The magnetization curve of the spin-1 Ising–Heisenberg trimerized chain with single-ion anisotropy

Each cell n ∈ ℤ has spins aₙ, bₙ and cₙ of length 1 (ħ = 1), and

H = H₀ − h Sᶻ_total, with H₀ = Σₙ [aₙ·bₙ + bₙ·cₙ + 0.75 cᶻₙaᶻₙ₊₁ − (aᶻₙ)² − (bᶻₙ)² − (cᶻₙ)²].

Bound M, the ground state's Sᶻ per cell, for h ≥ 0.

Bounds on energies, M and h are rounded outwards (lower ones down, upper ones up). Widths come from the printed bounds.

Let e(h) be the ground-state energy per cell. At h = 2.2, the translates of

K = a₂·b₂ + b₂·c₂ + 0.375 cᶻ₁aᶻ₂ + 0.375 cᶻ₂aᶻ₃ − (aᶻ₂)² − (bᶻ₂)² − (cᶻ₂)² − 1.9 aᶻ₂ − 0.3 aᶻ₃ − 2.2 bᶻ₂ − 0.3 cᶻ₁ − 1.9 cᶻ₂

add up to H. The lowest sectors of K begin at −7.2763 for total Sᶻ = −1 (45 states), −7.240 for 0 (51), −7.230 for 1 (45) and −7.194 for 2 (30). So e(2.2) ≥ −7.277.

Below, L ≤ e comes in the same way from clusters of up to six spins, with the best added operator that cancels between translates. These are separate certificates, which are not printed, and L(2.2) = −7.18747 improves on the bound from K. A matrix-product state with ⟨H₀⟩ ≤ ε and magnetization m (both rounded safely) gives e ≤ U = ε − hm, rounded up. Reversing all spins shows that M ≥ 0 for h > 0. A ground state at h is a trial state at h′, so (h′ − h)M ≤ U(h) − L(h′), and the best h′ on each side gives the last column. A cluster certificate proves M = 3 for h > 2.383.

h | ε | m | U | L | proved M
0 | −6.18779 | 0 | −6.18779 | −6.1878 | within ±0.00001
0.2 | −6.18779 | 0 | −6.18779 | −6.1878 | 0 to 0.00002
0.4 | −6.18779 | 0 | −6.18779 | −6.1878 | 0 to 0.00002
0.6 | −6.18779 | 0 | −6.18779 | −6.1878 | 0 to 0.00003
0.8 | −6.18779 | 0 | −6.18779 | −6.1878 | 0 to 0.00005
1 | −6.18779 | 0 | −6.18779 | −6.1878 | 0 to 0.0067
1.2 | −5.78863 | 0.33333 | −6.18862 | −6.18912 | 0.004 to 1.00
1.4 | −4.98743 | 1 | −6.38743 | −6.38747 | 0.9915 to 1.0001
1.6 | −4.98743 | 1 | −6.58743 | −6.58747 | 0.99980 to 1.00007
1.8 | −4.98743 | 1 | −6.78743 | −6.78747 | 0.99990 to 1.00010
2 | −4.98743 | 1 | −6.98743 | −6.98747 | 0.99993 to 1.00020
2.2 | −4.98743 | 1 | −7.18743 | −7.18747 | 0.99 to 1.32
2.4 | −0.25 | 3 | −7.45 | −7.45 | 3

The trial energy −6.18779 exceeds L(1) by at most 0.00001, so M ≤ 0.00001/(1 − h) below 1. For 0 < h ≤ 0.75, this keeps M within 0 to 0.00004. The trial state at h = 0 has, averaged over n, ⟨aₙ·bₙ⟩ = −1.351, ⟨bₙ·cₙ⟩ = −1.351, ⟨cᶻₙaᶻₙ₊₁⟩ = −0.894, ⟨(aᶻₙ)²⟩ = 0.951, ⟨(bᶻₙ)²⟩ = 0.913 and ⟨(cᶻₙ)²⟩ = 0.951.

The trial energy −4.98743 − h exceeds L(1.4) by at most 0.00004 and L(2.2) by at most 0.00004, so 1 − 0.00004/(h − 1.4) ≤ M ≤ 1 + 0.00004/(2.2 − h) in between. For 1.6 ≤ h ≤ 2, this keeps M within 0.99980 to 1.00020, where 1 is 1/3 of saturation. The trial state at h = 1.4 has, averaged over n, ⟨aᶻₙ⟩ = 0.789, ⟨bᶻₙ⟩ = −0.578, ⟨cᶻₙ⟩ = 0.789, ⟨aₙ·bₙ⟩ = −1.427, ⟨bₙ·cₙ⟩ = −1.427, ⟨cᶻₙaᶻₙ₊₁⟩ = 0.602, ⟨(aᶻₙ)²⟩ = 0.881, ⟨(bᶻₙ)²⟩ = 0.822 and ⟨(cᶻₙ)²⟩ = 0.881.

At h = 1.8, the rows 1.4 and 2.2 give (−6.38747 + 6.78743)/0.4 ≤ M ≤ (−6.78743 + 7.18747)/0.4. That interval depends on the cluster (a run of sites in the order a₁, b₁, c₁, a₂, …) as follows. The row c₁…a₃ beats the −7.277 of K on the same cluster, because K has only simple weights and no other added operator.

best of up to three clusters of each length, by the sum of both L | L(1.4) | L(2.2) | M(1.8) | width, as a part of saturation | time
a₁…a₂ | −6.3931 | −7.1931 | 0.985 to 1.015 | 1.0% | 0.2 s
c₁…a₃ | −6.38752 | −7.18752 | 0.99977 to 1.00023 | 0.015% | 0.3 s
first table (up to 6 spins) | −6.38747 | −7.18747 | 0.99990 to 1.00010 | 0.0067% | 3 s

The rounded table can't prove an exactly flat plateau, but it limits how wide one can be. A state of magnetization M has ⟨H₀⟩ ≥ L + hM for every row of the first table. To be a ground state it must lie at or below every trial energy, which is possible only between the fields listed here for chosen values of M, and in any case not beyond the saturation bound 2.383.

M | ⟨H₀⟩ ≥ | lowest h | highest h
0 | −6.1878 | 0 | (−5.78863 + 6.1878)/0.33333 ≤ 1.20
1 | −4.98747 | (−4.98747 + 5.78863)/(1 − 0.33333) ≥ 1.20 | (−0.25 + 4.98747)/(3 − 1) ≤ 2.37
2 | −2.65 | (−2.65 + 4.98743)/(2 − 1) ≥ 2.33 | (−0.25 + 2.65)/(3 − 2) ≤ 2.40